Free energy of a three-state model with exclusions on the square lattice

Each site of the infinite square lattice is in one of the states a, b, c. Nearest neighbours may not form the pair cc, in either order. The states have activities (1, 3, 3). Bound κ = lim Z^(1/N), where Z sums these weights on a rectangle of N sites with free boundaries. The free energy per site is −kT ln κ.

Bounds are rounded outwards (lower ones down, upper ones up), and the gaps between them come from the printed numbers.

Let λₙ and μₙ be the growth factors of Z per row on an open strip and on a cylinder, with rows of n sites. Building Z column by column instead uses a matrix S that is symmetric, because the weights are mirror symmetric. Rayleigh's principle for S, with half of a strip as trial vector, gives κ^(n−m) ≥ λₙ/λₘ for odd m < n, and tr Sⁿ gives κⁿ ≤ μₙ for even n (Calkin–Wilf).

Each growth factor is the top eigenvalue of a transfer matrix T. Rows equivalent under spatial symmetry form one class, as do those joined by a slash, which continue alike. Entry (i, j) sums the weights of all rows of class j that can follow one of class i. Rows that are forbidden, or that nothing can follow, are left out.

Strip of 1, on a, b, c: T = [1 3 3; 1 3 3; 1 3 0], so λ₁ = 6.
Strip of 2, on aa/ab/bb, ac/bc: T = [16 24; 16 12], so λ₂ = 14 + 2√97 ≈ 33.698. Closing it changes nothing, so μ₂ = λ₂.
Strip of 3, on aaa/aab/aba/abb/bab/bbb, aac/abc/bac/bbc, aca/acb/bcb, cac/cbc: T = [64 96 48 36; 64 48 48 0; 64 96 0 36; 64 0 48 0] maps (50, 36, 40, 27) to (9548, 6848, 7628, 5120), so 5120/27 ≤ λ₃ ≤ 9548/50. Numerically, λ₃ ≈ 190.58.
Cylinder of 3, on aaa/aab/abb/bbb, aac/abc/bbc: T = [64 144; 64 96], so μ₃ = 80 + 16√37 ≈ 177.32.
Strip of 4, on aaaa/aaab/aaba/aabb/abab/abba/abbb/baab/babb/bbbb, aaac/aabc/abac/abbc/baac/babc/bbac/bbbc, aaca/aacb/abca/abcb/acab/acbb/bacb/bbcb, acac/acbc/bcac/bcbc, caac/cabc/cbbc: T = [256 384 384 288 144; 256 192 384 144 0; 256 384 192 144 144; 256 192 192 144 0; 256 0 384 0 0] maps (29, 21, 23, 17, 15) to (31376, 22736, 24512, 18320, 16256), so 24512/23 ≤ λ₄ ≤ 16256/15. Numerically, λ₄ ≈ 1077.1.
Cylinder of 4, on aaaa/aaab/aabb/abab/abbb/bbbb, aaac/aabc/abac/abbc/abcb/bbbc, acac/acbc/bcbc: T = [256 768 288; 256 576 144; 256 384 144] maps (56, 43, 35) to (57440, 44144, 35888), so 35888/35 ≤ μ₄ ≤ 44144/43. Numerically, μ₄ ≈ 1026.2.

Each eigenvalue lies between a Rayleigh quotient and the largest ratio (Tv)ᵢ/vᵢ of a positive vector (Collatz–Wielandt), and what follows uses those enclosures unrounded, or the exact values. The table takes the best m, and gives the least gap so far in ln κ over the estimated entropy, Δ ≈ 0.852 per site.
n | m | κ ≥ | κ ≤ | gap/Δ | time
2 | 1 | 5.6162 | 5.8050 | 3.9% | <0.01 s
3 | 1 | 5.6359 | – | 3.5% | <0.01 s
4 | 3 | 5.6513 | 5.6599 | 0.18% | <0.01 s
5 | 3 | 5.6516 | – | 0.17% | <0.01 s
6 | 5 | 5.65179 | 5.65247 | 0.014% | 0.01 s
7 | 5 | 5.65179 | – | 0.014% | <0.01 s
8 | 7 | 5.651800 | 5.651869 | 0.0014% | 0.09 s
9 | 7 | 5.651800 | – | 0.0014% | 0.07 s
10 | 9 | 5.6518008 | 5.6518085 | 0.00016% | 0.7 s
11 | 9 | 5.6518008 | – | 0.00016% | 0.7 s
12 | 11 | 5.65180083 | 5.65180176 | 1.9×10⁻⁵% | 11 s

Parity matters here: λ₃/λ₂ = 5.6556 exceeds κ and μ₃^(1/3) = 5.618 is below κ.

Altogether 1.73197422 ≤ ln κ ≤ 1.73197439. With all weights raised to the powers 1 ∓ 0.001, μ₁₂ gives κ ≤ 5.64683202 and κ ≤ 5.65677693. As ln κ is convex in that power, chords to κ ≥ 5.65180083 bound its slope, the mean log weight per site: 0.87954 ≤ ⟨ln w⟩ ≤ 0.88006. So the entropy has 0.85191 ≤ ln κ − ⟨ln w⟩ ≤ 0.85244.